Slicing a valley into transverse oscillators

(a) A particle in two dimensions has H = −∇² + V with V = x⁴/2 + 3x + (4x² + 1/2)²y² (ħ²/2m = 1). E₀ is its lowest energy. Bound E₀ from below by solving for y at fixed x, and from above by a trial state.
(b) As in (a), with V = x⁴ + 3x + (4x² + 1/2)²y².
(c) As in (a), with V = 4x⁴ + 3x + (4x² + 1/2)²y².

Bounds are rounded outwards (lower ones down, upper ones up). Gaps and percentages come from the rounded numbers as printed.

(a) At fixed x the y oscillator has energy at least 4x² + 1/2. So E₀ is at least the lowest level of a particle on the line, for which now V = x⁴/2 + 4x² + 3x + 1/2. For real W(x), integrating ‖ψ′ + Wψ‖² by parts gives H = A†A + U, with A = d/dx + W and U = V + W′ − W². As A†A ≥ 0, E₀ ≥ inf U, and a number lies under U if the difference can be written with no negative term.

With W = ax, U = x⁴/2 + (4 − a²)x² + 3x + a + 1/2, and inf U is largest near a = 1.37. For W = x,
  W′ = 1 and W² = x²
  U = x⁴/2 + 3x² + 3x + 3/2
  U − 3/4 = x⁴/2 + 3x² + 3x + 3/4 = 3(x + 1/2)² + x⁴/2 ≥ 0
so E₀ ≥ 3/4 = 0.75.

With W = bx + a, U = x⁴/2 + (4 − b²)x² + (3 − 2ab)x − a² + b + 1/2, and inf U is largest near a = 0.719 and b = 2.09. For W = 21x/10 + 7/10,
  W′ = 21/10 and W² = 441x²/100 + 147x/50 + 49/100
  U = x⁴/2 − 41x²/100 + 3x/50 + 211/100
  U − 79/40 = x⁴/2 − 41x²/100 + 3x/50 + 27/200 = (1/2)(x² − 1/2)² + (9/100)(x + 1/3)² ≥ 0
so E₀ ≥ 79/40 > 1.97.

With W = kx² + bx + a, U = (1/2 − k²)x⁴ − 2bkx³ + (−2ak − b² + 4)x² + (−2ab + 2k + 3)x − a² + b + 1/2, and inf U is largest near a = 0.685, b = 2.04 and k = −0.147. For W = −x²/8 + 2x + 2/3,
  W′ = 2 − x/4 and W² = x⁴/64 − x³/2 + 23x²/6 + 8x/3 + 4/9
  U = 31x⁴/64 + x³/2 + x²/6 + x/12 + 37/18
  U − 2 = 31x⁴/64 + x³/2 + x²/6 + x/12 + 1/18 = (31/64)x²(x + 16/31)² + (1/32)(x + 4/3)² + 19x²/2976 ≥ 0
so E₀ ≥ 2.

Upper bound, in the plane. Under ψ², let x and y be independent Gaussians with variances α and β, and means x₀ and 0. The Gaussian has ⟨H⟩ = 1/(4α) + 1/(4β) + x₀⁴/2 + 3x₀²α + 3α²/2 + 3x₀ + β(16x₀⁴ + 96x₀²α + 4x₀² + 48α² + 4α + 1/4), and α = 1/6, β = 1/3 and x₀ = −1/6 give E₀ ≤ 3/2 + 3/4 − 1151/2592 + 913/972 = 21347/7776 < 2.75.

So 2.00 ≤ E₀ ≤ 2.75, a gap of 15% of the zero-point energy (4.91). Numerically (uncertified) E₀ ≈ 2.337. On the same scale the lower bounds 0.75, 1.97 and 2.00 miss it by 32%, 7.5% and 6.9%, and the upper by 8.4%. The problem on the line has its level near 2.108, so slicing causes 68% of the best lower bound's miss.

(b) At fixed x the y oscillator has energy at least 4x² + 1/2. So E₀ is at least the lowest level of a particle on the line, for which now V = x⁴ + 4x² + 3x + 1/2.

With W = ax, U = x⁴ + (4 − a²)x² + 3x + a + 1/2, and inf U is largest near a = 1.46. For W = x,
  W′ = 1 and W² = x²
  U = x⁴ + 3x² + 3x + 3/2
  U − 3/4 = x⁴ + 3x² + 3x + 3/4 = 3(x + 1/2)² + x⁴ ≥ 0
so E₀ ≥ 3/4 = 0.75.

With W = bx + a, U = x⁴ + (4 − b²)x² + (3 − 2ab)x − a² + b + 1/2, and inf U is largest near a = 0.694 and b = 2.16. For W = 13x/6 + 2/3,
  W′ = 13/6 and W² = 169x²/36 + 26x/9 + 4/9
  U = x⁴ − 25x²/36 + x/9 + 20/9
  U − 2 = x⁴ − 25x²/36 + x/9 + 2/9 = (x² − 3/8)² + (1/18)(x + 1)² + 5/192 ≥ 0
so E₀ ≥ 2.

With W = kx² + bx + a, U = (1 − k²)x⁴ − 2bkx³ + (−2ak − b² + 4)x² + (−2ab + 2k + 3)x − a² + b + 1/2, and inf U is largest near a = 0.641, b = 2.08 and k = −0.246. For W = −x²/6 + 13x/6 + 2/3,
  W′ = 13/6 − x/3 and W² = x⁴/36 − 13x³/18 + 161x²/36 + 26x/9 + 4/9
  U = 35x⁴/36 + 13x³/18 − 17x²/36 − 2x/9 + 20/9
  U − 472/225 = (x + 4/5)²[(35/36)(x − 3/7)² + 1/63] + 2x²/45 ≥ 0
so E₀ ≥ 472/225 > 2.09.

Upper bound, in the plane. The Gaussian has ⟨H⟩ = 1/(4α) + 1/(4β) + x₀⁴ + 6x₀²α + 3α² + 3x₀ + β(16x₀⁴ + 96x₀²α + 4x₀² + 48α² + 4α + 1/4), and α = 1/6, β = 1/3 and x₀ = −1/6 give E₀ ≤ 3/2 + 3/4 − 503/1296 + 913/972 = 10891/3888 < 2.81.

So 2.09 ≤ E₀ ≤ 2.81, a gap of 16% of the zero-point energy (4.50). Numerically (uncertified) E₀ ≈ 2.456. On the same scale the lower bounds 0.75, 2.00 and 2.09 miss it by 38%, 10% and 8.1%, and the upper by 7.9%. The problem on the line has its level near 2.235, so slicing causes 60% of the best lower bound's miss.

(c) At fixed x the y oscillator has energy at least 4x² + 1/2. So E₀ is at least the lowest level of a particle on the line, for which now V = 4x⁴ + 4x² + 3x + 1/2.

With W = ax, U = 4x⁴ + (4 − a²)x² + 3x + a + 1/2, and inf U is largest near a = 1.82. For W = 2x,
  W′ = 2 and W² = 4x²
  U = 4x⁴ + 3x + 5/2
  U − 9/8 = 4x⁴ + 3x + 11/8 = 4(x + 1/2)²(x − 1/2)² + 2(x + 3/4)² ≥ 0
so E₀ ≥ 9/8 > 1.12.

With W = bx + a, U = 4x⁴ + (4 − b²)x² + (3 − 2ab)x − a² + b + 1/2, and inf U is largest near a = 0.607 and b = 2.47. For W = 12x/5 + 3/5,
  W′ = 12/5 and W² = 144x²/25 + 72x/25 + 9/25
  U = 4x⁴ − 44x²/25 + 3x/25 + 127/50
  U − 91/40 = 4x⁴ − 44x²/25 + 3x/25 + 53/200 = 4(x² − 1/4)² + (6/25)(x + 1/4)² ≥ 0
so E₀ ≥ 91/40 > 2.27.

With W = kx² + bx + a, U = (4 − k²)x⁴ − 2bkx³ + (−2ak − b² + 4)x² + (−2ab + 2k + 3)x − a² + b + 1/2, and inf U is largest near a = 0.508, b = 2.33 and k = −0.531. For W = −x²/2 + 9x/4 + 1/2,
  W′ = 9/4 − x and W² = x⁴/4 − 9x³/4 + 73x²/16 + 9x/4 + 1/4
  U = 15x⁴/4 + 9x³/4 − 9x²/16 − x/4 + 5/2
  U − 73/30 = 15x⁴/4 + 9x³/4 − 9x²/16 − x/4 + 1/15 = (15/4)(x² + 3x/10 − 1/8)² + (3/80)(x + 5/12)² + 1/640 ≥ 0
so E₀ ≥ 73/30 > 2.43.

Upper bound, in the plane. The Gaussian has ⟨H⟩ = 1/(4α) + 1/(4β) + 4x₀⁴ + 24x₀²α + 12α² + 3x₀ + β(16x₀⁴ + 96x₀²α + 4x₀² + 48α² + 4α + 1/4), and α = 1/6, β = 1/3 and x₀ = −1/6 give E₀ ≤ 3/2 + 3/4 − 17/324 + 913/972 = 3049/972 < 3.14.

So 2.43 ≤ E₀ ≤ 3.14, a gap of 17% of the zero-point energy (4.18). Numerically (uncertified) E₀ ≈ 2.892. On the same scale the lower bounds 1.12, 2.27 and 2.43 miss it by 42%, 15% and 11%, and the upper by 5.9%. The problem on the line has its level near 2.703, so slicing causes 41% of the best lower bound's miss.